The best order of 6 unequal ions in a linear harmonic trap

6 classical particles move on the x axis: 2 of kind A (charge q = 1, trap energy 0.5x² + 0.1x), 2 of kind B (charge q = 4, trap energy 2x² + 0.4x) and 2 of kind C (charge q = 4, trap energy 2x² − 0.4x). A pair at distance r adds qq′/r. Find the order in the ground state, and enclose its energy E₀.

Bounds, including the cost of other orders, are rounded outwards (lower ones down, upper ones up), and the closest rival's energy down and its slack up. Percentages come from the printed bounds.

In a fixed order each pair energy is convex in x′ − x, so it lies above its tangent at trial positions, a constant force qq′/r². The particles then decouple. With G the net force on one from the others and the linear term, minimizing kx²/2 − Gx, where k = q, gives E ≥ E_trial − Σ (kx − G)²/(2k) for that whole order. Take AABBCC at −3.6, −2.83, −1.74, −0.34, 1.06, 2.58. For each later particle, a row gives the distance, the pair energy and the force on that particle.
A₁ | 0.77, 1.2987, 1.687 | 1.86, 2.15054, 1.156 | 3.26, 1.22699, 0.376 | 4.66, 0.85837, 0.184 | 6.18, 0.64725, 0.105
A₂ | 1.09, 3.66972, 3.367 | 2.49, 1.60643, 0.645 | 3.89, 1.02828, 0.264 | 5.41, 0.73937, 0.137
B₃ | 1.4, 11.42857, 8.163 | 2.8, 5.71429, 2.041 | 4.32, 3.7037, 0.857
B₄ | 1.4, 11.42857, 8.163 | 2.92, 5.47945, 1.877
C₅ | 1.52, 10.52632, 6.925
particle | G | kx | slack
A₁ | −3.608 | −3.6 | 3.2×10⁻⁵
A₂ | −2.826 | −2.83 | 8.0×10⁻⁶
B₃ | −6.938 | −6.96 | 6.1×10⁻⁵
B₄ | −1.256 | −1.36 | 0.0014
C₅ | 4.127 | 4.24 | 0.0016
C₆ | 10.301 | 10.32 | 4.5×10⁻⁵
The rows' pair energies sum to 6.18185 + 7.0438 + 20.84656 + 16.90802 + 10.52632, and the trap adds 29.39985. The minimum for AABBCC is therefore in [90.9032, 90.9065].

trial for AABBCC | lower | upper | gap/E₀
equal spacing 1.2 from −3.8, matched to the equilibrium | 80 | 94 | 15%
equilibrium rounded to 0.1 | 90.865 | 90.923 | 0.064%
equilibrium rounded to 0.01 | 90.9032 | 90.9065 | 0.0036%
equilibrium rounded to 0.001 | 90.905896 | 90.905974 | 8.6×10⁻⁵%

The closest rival, ABBCCA, taken at −3.44, −2.15, −0.7, 0.68, 2.13, 3.38, has the unbalanced forces 0.017, −0.008, −0.097, 0.156, −0.07, 0.021, so it can't go below its energy less its slack, 91.072 − 0.006 = 91.066. Certifying all 90 orders at their equilibria, in interval arithmetic, took 0.2 s. The table has the lowest 14 and the highest two.
rank | order | spacings | E, at least
1 | AABBCC | 0.77, 1.09, 1.40, 1.39, 1.52 | 90.905966
2 | ABBCCA | 1.29, 1.45, 1.39, 1.44, 1.25 | 91.072
3 | ABABCC | 1.27, 0.97, 0.93, 1.38, 1.52 | 91.413
4 | ABBACC | 1.28, 1.43, 0.91, 0.93, 1.50 | 91.504
5 | ABBCAC | 1.28, 1.44, 1.37, 0.95, 1.03 | 91.589
6 | BABCCA | 1.02, 0.96, 1.37, 1.44, 1.25 | 91.94
7 | AABCBC | 0.77, 1.09, 1.41, 1.35, 1.53 | 92.00
8 | BBACCA | 1.50, 0.92, 0.92, 1.43, 1.25 | 92.15
9 | ABCBCA | 1.29, 1.46, 1.34, 1.46, 1.26 | 92.16
10 | BBCCAA | 1.52, 1.39, 1.39, 1.06, 0.76 | 92.17
11 | BBCACA | 1.51, 1.38, 0.92, 0.97, 1.24 | 92.34
12 | BABACC | 1.01, 0.95, 0.90, 0.92, 1.50 | 92.40
13 | BABCAC | 1.01, 0.96, 1.36, 0.95, 1.02 | 92.47
14 | BAABCC | 0.97, 0.55, 0.89, 1.37, 1.51 | 92.48
89 | CCBAAB | 1.48, 1.30, 0.87, 0.54, 0.95 | 98.30
90 | CCAABB | 1.45, 0.84, 0.51, 0.85, 1.46 | 98.74
The first equilibrium's energy is at most 90.905967. So 90.905966 ≤ E₀ ≤ 90.905967, and the ground state is AABBCC. Any other order costs at least 0.16 more, about 0.18% of E₀.